Lower bounds from spin-reflection positivity for a C₁₂H₁₀ hydrocarbon with two squares in the Pariser–Parr–Pople model

The molecule is C₁₂H₁₀, with the SMILES C=CC=CC1=C(C=C)C2=C1C=C2. Its 12 carbons, numbered in that order, have one π orbital each, and the 13 bonds are 1–2–…–8, 9–10–11–12, 5–10, 6–9 and 9–12. The Hamiltonian is H = −Σ tᵢⱼhᵢⱼ + U Σ nᵢ↑nᵢ↓ + Σ Vᵢⱼ(nᵢ − 1)(nⱼ − 1), where hᵢⱼ = Σσ (c†ᵢσ cⱼσ + h.c.) hops along a bond. The hopping tᵢⱼ is 2.6 eV on 1–2, 3–4 and 7–8, 2.2 eV on 2–3, 4–5 and 6–7, and 2.4 eV on the other bonds, with U = 11.13 eV. The geometry is idealized as flat, with bonds of 1.4 Å, regular rings, radial bonds from the rings and 120° angles in the chains; 1–2–3–4, 2–3–4–5, 3–4–5–6 and 5–6–7–8 are trans. The last sum has each pair of atoms once. At r Å apart, Vᵢⱼ is the Mataga–Nishimoto form U/(1 + Ur/14.4) rounded to 0.01 eV, which at the shortest distances gives 5.35 eV at 1.40 Å, 4.40 eV at 1.98 Å and 3.87 eV at 2.425 Å.

E(M) is the lowest energy of this finite lattice model with 12 π electrons and Sᶻ = M, that is, with total spin at least M. We certify these energies and the spin gap.

Bounds are rounded outwards (lower ones down, upper ones up), unless marked ≈. Differences and percentages come from the printed numbers, and errors marked < are rounded up.

Atoms 1, 3, 5, 7, 9 and 11 form one sublattice, against six in the other, and we start from half the difference, M = 0. Exchange particles and holes for the down spins, with a sign on one sublattice. A state becomes a 924×924 matrix W, indexed by the occupations a of six up electrons and b of six down holes. H acts as L(W) = TW + WT + D∘W, where T is the spinless hopping, ∘ multiplies entries, and D(a, b) = ½Σᵢⱼ Vᵢⱼ(aᵢ − bᵢ)(aⱼ − bⱼ) with Vᵢᵢ = 11.13 eV. Moving one electron from atom 1 to 2 costs D = 11.13 − 5.35 = 5.78 eV. The matrix V has no eigenvalue below 4.43 eV, so the cross term −a·Vb is minus a Gram matrix.

Replacing a Hermitian W by |W| can't raise that term and changes no other, so some lowest state has W₀ ⪰ 0 (Lieb). If W ≻ 0 and L(W) ⪰ eW, then E(0) tr(W₀W) = tr(W₀L(W)) ≥ e tr(W₀W). This matrix form of Barta's bound needs only 924×924 factorizations for 853,776 amplitudes. The Hückel levels are ±6.0929, ±4.0993, ±3.4663, ±2.5835, ±1.3683 and ±0.7939 eV. W = 1 has L(W) = 2T, so the lowest six give e ≈ 2×(−18.4042) = −36.8084 eV. The best determinant found gives −19.81984 eV and a converged Lanczos vector −22.46421 eV. Errors below are measured from the latter, as shares of the correlation energy between the two, 2.64437 eV.

The matrix exp(−βT) is a projected spin-density-wave state, and multiplying its entries by exp(−gD), a Jastrow factor, keeps it positive (β and g are in 1/eV). With tr W² = 1 and δ = 10⁻⁷ added to the diagonal, the largest e and the Rayleigh quotient bracket E(0) (a dash is below −100):

β | g = 0 | g = 0.02 | g = 0.05 | g = 0.07 | g = 0.1
0.15 | [−26.8, −16.5] | [−27.5, −15.6] | [−28.5, −14.0] | [−29.1, −13.0] | [−30.1, −11.4]
0.3 | [−86, −20.2] | [−32.4, −20.2] | [−24.7, −19.7] | [−25.5, −19.0] | [−26.6, −17.5]
0.4 | [–, −20.4] | [−67, −20.9] | [−24.0, −21.0] | [−24.2, −20.6] | [−25.4, −19.6]
0.7 | [–, −19.5] | [–, −20.7] | [−45, −21.84] | [−28.9, −22.06] | [−25.9, −21.73]
1.5 | [–, −18.5] | [–, −20.0] | [−76, −21.4] | [−57, −21.91] | [−44, −21.98]
3 | [–, −18.3] | [–, −19.7] | [–, −21.2] | [−94, −21.75] | [−77, −21.86]

The best lower bound here, at β = 0.4 and g = 0.05, errs by 58%, and the best upper bound, at β = 0.7 and g = 0.07, by 15%. Lanczos vectors grown from W = 1 needn't be positive, so δ is tuned for their lower bounds.

steps | least eigenvalue of W | δ | E(0) ≥ | error | E(0) ≤ | error
4 | −0.03 | 0.1 | −29.32 | 259% | −18.093 | 165%
8 | −0.01 | 0.1 | −25.52 | 116% | −21.730 | 28%
12 | −0.01 | 0.1 | −29.70 | 274% | −22.399 | 2.5%
16 | −0.001 | 0.03 | −29.24 | 256% | −22.4610 | 0.12%
24 | −4×10⁻⁵ | 3×10⁻⁴ | −23.57 | 42% | −22.46420 | 0.00038%
32 | −3×10⁻⁶ | 3×10⁻⁵ | −22.63 | 6.3% | −22.46421 | <0.0004%

After 94 Lanczos steps, W's eigenvalues begin 0.797, 0.317, 0.228, 0.199 and 0.181, and 14 of the 924 are below 10⁻⁷. With δ = 10⁻⁹ it proves −22.46423 ≤ E(0) ≤ −22.46421 eV, in 11 s. Other sectors go the same way.

M | size of W | free electrons | E(M) ≥ | E(M) ≤ | E(M) − E(M − 1)
0 | 924 | −36.8084 | −22.4643 | −22.4642 | –
1 | 792 | −35.2206 | −21.4333 | −21.4332 | [1.0309, 1.0311]
2 | 495 | −32.4840 | −19.5501 | −19.5500 | [1.8831, 1.8833]
3 | 220 | −27.3170 | −16.3486 | −16.3485 | [3.2014, 3.2016]
4 | 66 | −20.3844 | −12.2730 | −12.2729 | [4.0755, 4.0757]
5 | 12 | −12.1858 | −7.5383 | −7.5382 | [4.7346, 4.7348]
6 | 1 | 0.0000 | 0.0000 | 0.0000 | [7.5382, 7.5383]

So the ground state is a singlet, and the lowest state of higher spin is 1.0309 to 1.0311 eV above it, against 1.5878 eV for free electrons.